Barta bounds for the 2sσ level of OH⁸⁺ at R = 2

An electron in ℝ³ has H = −½Δ − 8/r_A − 1/r_B in atomic units, with A and B fixed 2 apart. With ξ = (r_A+r_B)/2 and η = (r_B−r_A)/2, 2sσ is f(ξ)g(η), where f has one node and g has no node. We enclose its energy E without any integral.

Bounds are rounded outwards (lower ones down, upper ones up). Gaps come from the printed bounds.

For E = −(1/2)p², 2r_Ar_B(H−E) acts on fg as the sum of
X = −(ξ²−1)∂² − 2ξ∂ + p²(ξ²−1) − 18ξ and Y = −(1−η²)∂² + 2η∂ + p²(1−η²) − 14η.
X's second eigenvalue α and Y's lowest β grow with p and cancel at 2sσ, so α + β ≥ 0 at some p proves E ≥ −(1/2)p². Barta's inequality, applied between the nodes, keeps them within the ranges of Xf/f and Yg/g for trial functions with the right numbers of nodes. These ratios have poles unless Xf and Yg vanish at the nodes.

From below, take p = 4.11, t = (ξ−1)/(ξ+1) in [0,1), and f = (ξ+1)^(1.19) e^(−4.11ξ)h(t). Then Xf/f has the term (8.22×2.19 − 18)ξ ≥ 0.0018, and the rest is −10.9718 − 1.4161t − [t(1−t)²h″ + (1 − 16.06t − 1.38t²)h′]/h. Put h = (t−0.062)exp(∫v dt) with v ≈ 0.0094, which makes Xf vanish at 0.062. That makes the rest
5.1478 + 0.1511t − 0.0056t² − (9×10⁻⁵)t³,
which runs from 5.1478 at t = 0 to 5.2932 at 1. Adding the ξ term's 0.0018, α ≥ 5.149.
Put g = exp(∫v dη) with v = 4.61 − 0.17η. Then Yg/g = 16.8921 − 14η − 16.8921η² − (1−η²)(21.0821 − 1.5674η + 0.0289η²) + 2η(4.61 − 0.17η)
= −4.19 − 3.2126η + 3.8211η² − 1.5674η³ + 0.0289η⁴,
which runs from 4.4400 at η = −1 to −5.1200 at 1. So β ≥ −5.120, α + β ≥ 0.029, and E ≥ −(1/2)(4.11)² ≥ −8.447. Here and below, coefficients are shown rounded, but each step and value uses the exact ones.

From above, take p = 4, and f = (ξ+1)^(1.25) e^(−4ξ)h(t). Then Xf/f has the term (8×2.25 − 18)ξ = 0, and the rest is −11.25 − 1.563t − [t(1−t)²h″ + (1 − 15.5t − 1.5t²)h′]/h. Put h = (t−0.064)exp(∫v dt) with v ≈ −0.017, which makes Xf vanish at 0.064. That makes the rest
4.392 − 0.383t + 0.009t² − 0.0003t³,
which runs from 4.392 at t = 0 to 4.017 at 1. So α ≤ 4.40.
Put g = exp(∫v dη) with v = 6.89 − 2.52η. Then Yg/g = 16 − 14η − 16η² − (1−η²)(44.952 − 34.726η + 6.350η²) + 2η(6.89 − 2.52η)
= −28.952 + 34.506η + 17.562η² − 34.726η³ + 6.350η⁴,
whose turning and end values are −4.820 at η = −1, −37.577 at −0.42, −4.820 at 0.90 and −5.260 at 1. So β ≤ −4.82, α + β ≤ −0.42, and E ≤ −(1/2)(4)² ≤ −8.00.

At p = 4.11, α's floor 5.149 becomes −23.39 with the node 0.062 at 0.052 and 1.60 with the node 0.062 at 0.072. At p = 4.11, β's floor −5.120 becomes −14.34 without the coefficient 4.61 and −5.68 without the coefficient −0.17. Without (ξ+1)^(1.19), Xf/f would fall like −9.78ξ and give no bound.

Tuning p, the nodes and the polynomials in the two exponents, of the listed degrees in t and η, gives these bounds on E. It starts from a fit to the finite-difference results below. The slack is how far the floors lie under α and β at the true p.
degrees | lower | upper | gap/(−E) | slack under α, β | time
1, 0 | −14.3 | −2.0 | 146% | 0.0001, 9 | 80 ms
1, 1 | −8.44 | −5.93 | 30% | 0.0001, 0.04 | 60 ms
2, 2 | −8.42 | −8.21 | 2.5% | <10⁻⁶, 0.004 | 90 ms
2, 3 | −8.419 | −8.396 | 0.27% | <10⁻⁶, 0.0005 | 80 ms
3, 4 | −8.4179 | −8.4149 | 0.036% | <10⁻⁶, 9×10⁻⁵ | 0.1 s
4, 6 | −8.41779 | −8.41768 | 0.0013% | <10⁻⁶, 2×10⁻⁵ | 0.2 s
5, 8 | −8.417800 | −8.417776 | 0.00029% | <10⁻⁶, 7×10⁻⁵ | 0.2 s

Finite differences, uncertified, give E ≈ −8.41778 and α = −β ≈ 5.119, with f vanishing at t ≈ 0.062. At degree 2, the best Yg/g touches its floor at 0.79 (weight 0.53) and 1.00 (weight 0.47), the weights being the Lagrange multipliers of the search for the highest floor. As a distribution these have ⟨η⟩ = 0.89 and ⟨η²⟩ = 0.80, against the true 0.89 and 0.80.